How much charge puts SN²²⁺'s 3dδ level at −28.125?

An electron in ℝ³ has H = −½Δ − λ(16/r_A + 7/r_B) in atomic units, with A and B fixed 0.4 apart. 3dδ is the lowest level with axial angular momentum 2. We enclose the coupling λ at which its energy is −28.125.

Bounds are rounded outwards (lower ones down, upper ones up), and the denominator ⟨P·WP⟩ is rounded down. Gaps come from the printed bounds.

Put ξ = (r_A+r_B)/0.4, η = (r_B−r_A)/0.4 and ψ = (x+iy)²e^(−1.5ξ)P(ξ,η), with AB along z. Times 2r_Ar_B, the equation becomes LP = λWP, with W = 9.2ξ + 3.6η ≥ 5.6 and
LP = −(ξ²−1)(P_ξξ − 3P_ξ) − 6ξ(P_ξ − 1.5P) − (1−η²)(P_ηη − 2.25P) + 6ηP_η.
L is symmetric for the weight [(ξ²−1)(1−η²)]²e^(−3ξ), under which ξ and η are independent, with ⟨ξ⟩ = 47/21, ⟨ξ²⟩ = 115/21, ⟨ξ³⟩ = 925/63, ⟨ξ⁴⟩ = 8153/189, ⟨η²⟩ = 1/7, ⟨η⁴⟩ = 1/21, ⟨η⁶⟩ = 5/231 and ⟨η⁸⟩ = 5/429.

λ is the lowest eigenvalue of this problem, and Temple's bound needs a floor ρ under the second. The values of 1/λ are the eigenvalues of the attraction relative to −½Δ + 28.125. For one charge Z they are (2/15)Z times 1/3 (once), 1/4, 1/5, …, from hydrogen's levels at m = 2. By Weyl's inequality, the sum's second is at most A's second plus B's first. So 1/λ₂ ≤ (32/15)(1/4) + (14/15)(1/3), and ρ = 45/38 will do. Adding the two top ones already gives λ ≥ 45/46.

L acts as
L(1) = 2.25 + 9ξ − 2.25η²,
L(η) = 8.25η + 9ξη − 2.25η³,
L(η²) = −2 + 16.25η² + 9ξη² − 2.25η⁴,
L(ξ) = −3 − 3.75ξ + 12ξ² − 2.25ξη²,
so P = 11 + ξ + 8η + 3η² has LP = 15.75 + 95.25ξ + 66η + 12ξ² + 72ξη + 24η² + 24.75ξη² − 18η³ − 6.75η⁴ and WP = 101.2ξ + 39.6η + 9.2ξ² + 77.2ξη + 28.8η² + 27.6ξη² + 10.8η³.
Then ⟨P·LP⟩/⟨P·WP⟩ ≈ 4511.574/4286.469, the mean, is between 1.05251 and 1.05252, so λ ≤ 1.05252. The residual f = LP − 1.05WP is
15.75 − 11.01ξ + 24.42η + 2.34ξ² − 9.06ξη − 6.24η² − 4.23ξη² − 29.34η³ − 6.75η⁴.
Averaged over η, f² is about 249.65 − 373.29ξ + 215.14ξ² − 54.355ξ³ + 5.4756ξ⁴, and its exact coefficients give ⟨f²⟩ ≤ 30.5. The variance is at most ⟨f²/W⟩/⟨P·WP⟩, and W ≥ 5.6 puts that under 30.5/(5.6×4286.469) ≤ 0.00128. Temple's bound, mean − variance/(ρ − mean), is λ ≥ 1.05251 − 0.00128/(45/38 − 1.05252) ≥ 1.0427.

Goerisch's device recovers what W ≥ 5.6 wastes: for any polynomial w, ⟨f²/W⟩ ≤ 2⟨fw⟩ − ⟨Ww²⟩ + ⟨(f−Ww)²⟩/5.6. From 5.45 at w = 0, the best w of degrees (0,1) in ξ and η gives 3.82 (λ ≥ 1.04574), (1,2) gives 2.13 (λ ≥ 1.04873), (1,4) gives 1.64 (λ ≥ 1.04960), (2,6) gives 1.32 (λ ≥ 1.05017) and (4,8) gives 1.26 (λ ≥ 1.05027).

At w = 0, dropping any term but the 11 from 11 + ξ + 8η + 3η² leaves [0.89, 1.07] without 8η, [1.016, 1.054] without 3η² and [1.034, 1.054] without ξ.

Lehmann's method maximizes Temple's bound over all P of given degrees in ξ and η, still with ρ = 45/38. The small w has the same degrees as P, and the large w, which the gap refers to, one more in ξ and two more in η. Each row raises whichever degree turns out to help more.
degrees | λ ≥ (small w) | λ ≥ (large w) | λ ≤ | gap/λ | time
(0,0) | 0.877 | 1.009 | 1.072 | 6.0% | 2 ms
(0,1) | 1.012 | 1.039 | 1.056 | 1.6% | 3 ms
(0,2) | 1.0379 | 1.0474 | 1.0531 | 0.54% | 4 ms
(1,2) | 1.0491 | 1.0509 | 1.0520 | 0.10% | 10 ms
(1,3) | 1.05099 | 1.05150 | 1.05186 | 0.034% | 20 ms
(2,3) | 1.051624 | 1.051746 | 1.051820 | 0.0070% | 40 ms
(3,3) | 1.051698 | 1.051777 | 1.051817 | 0.0038% | 60 ms
(3,4) | 1.0517977 | 1.0518072 | 1.0518143 | 0.00068% | 0.1 s
(4,4) | 1.0518088 | 1.0518120 | 1.0518140 | 0.00019% | 0.2 s

By scaling, charges 16 and 7 at the distance 0.4λ have the energy (−28.125)/λ². By the virial theorem, distance times energy falls as they part, so SN²²⁺ at 0.4 has 3dδ above (−28.125)/1.051812 ≥ −26.74.